Three proposed lower bounds for three attracting masses, 1, 2 and 9

In the 3D continuum (ħ = 1), three particles with masses 1, 2 and 9 have
H = p₁²/2 + p₂²/4 + p₃²/18 − 2/r₁₂ − 1/r₁₃ − 5/r₂₃.
E is the bottom of the spectrum at zero total momentum.
Test these claims.
(a) Give the pairs 1/4, 5/6 and 11/12 of their own relative kinetic energy, which divides their ground states by those numbers: E ≥ −(4/3)/(1/4) − 0.45/(5/6) − (225/11)/(11/12).
(b) The local energy of exp(−4r₁₂/3 − 0.9r₁₃ − 90r₂₃/11) is −14677/660 − 1.2·cos θ₁ − (60/11)·cos θ₂ − (9/11)·cos θ₃, with θᵢ the angle at i. A triangle's cosines sum to at most 3/2, at 60°, so E ≥ −14677/660 − (1.2 + 60/11 + 9/11)/2.
(c) Replace each −g/r by its tangent in r², −3g/(2d) + gr²/(2d³), with g/d³ = 2mᵢmⱼ. All six modes then have frequency √24, so E ≥ 3√24 − 1.5·(16^(1/3) + 18^(1/3) + 900^(1/3)).

Final and intermediate bounds are rounded outwards (lower ones down, upper ones up) unless marked otherwise, with their coefficients rounded in the safe direction. Gaps come from the printed bounds.

1. A trial state. Any state's mean energy bounds E from above. Put r₁₂ = x + y, r₁₃ = x + z, r₂₃ = y + z, with volume r₁₂r₁₃r₂₃ dx dy dz. For the weight exp(−αx − βy − γz), let Π = αβγ. In units of 1/Π³, the overlap (the integral of 1) is 2(α + β + γ)(αβ + αγ + βγ) − 4Π, and the integral of 1/r₁₂ is 2α²β² + (α + β + γ)Π. By parts, ψ = e^(−F) has ⟨p²⟩ = ⟨∇²F⟩/2. Take ψ = exp(−r₁₂/2 − r₁₃ − 9r₂₃/2).
ψ² has (α, β, γ) = (3, 10, 11), Π = 330 and overlap 2·24·173 − 4·330 = 6984. 1/r₁₂ gives 2·30² + 7920 = 9720, 1/r₁₃ gives 2·33² + 7920 = 10098 and 1/r₂₃ gives 2·110² + 7920 = 32120.
Then p₁² gives (1/2)·9720 + 10098 = 14958, p₂² gives (1/2)·9720 + (9/2)·32120 = 149400 and p₃² gives 10098 + (9/2)·32120 = 154638. The kinetic energy is (1/2)·14958 + (1/4)·149400 + (1/18)·154638 = 53420 and the net attraction is 2·9720 + 10098 + 5·32120 = 190138.
Multiplying the exponents by λ gives ⟨H⟩ ≤ 7.6490λ² − 27.224λ. At λ ≈ 1.780, E ≤ −27.224²/(4·7.6490) ≤ −24.22.

2. A bound that holds. Each of these momenta is conjugate to its pair's separation, and is squared using p₁ + p₂ + p₃ = 0:
k₁₂ = 0.93p₁ − 0.07p₂, k₁₂² = 0.93p₁² + 0.07p₂² − 0.0651p₃²
k₁₃ = p₁, k₁₃² = p₁²
k₂₃ = 0.73p₂ − 0.27p₃, k₂₃² = −0.1971p₁² + 0.73p₂² + 0.27p₃²
The kinetic energy is at least 0.404k₁₂² + 0.184k₁₃² + 0.303k₂₃², term by term:
p₁²: 0.93·0.404 + 0.184 − 0.1971·0.303 ≤ 1/2
p₂²: 0.07·0.404 + 0.73·0.303 ≤ 1/4
p₃²: −0.0651·0.404 + 0.27·0.303 ≤ 1/18
As ak² − g/r ≥ −g²/(4a), E ≥ −(4/0.404 + 1/0.184 + 25/0.303)/4 ≥ −24.47.

3. The claims.
(a) comes to −28.19 (rounded down), and is sound. At zero total momentum the pairs' kinetic energies add up to the total with the weights (mᵢ + mⱼ)/12, which are 1/4, 5/6 and 11/12.
(b) comes to −25.97 (rounded up). That's true, as E ≥ −24.47, but the argument fails. With unequal weights the equilateral triangle isn't the worst: the cosine terms reach 60/11 + 1.2 − 9/11 ≈ 5.836, not 3.736.
(c) comes to −7.50 (rounded down), and is false: the trial state lies at least 16.72 below it. −1/r is concave in r², so its tangents lie above it, and the number is an upper bound.

Result: −24.47 ≤ E ≤ −24.22. Relative to the trial state's total binding, 24.22, the gaps are 1.0% (shared kinetic energy) and 16.4% (claim (a)).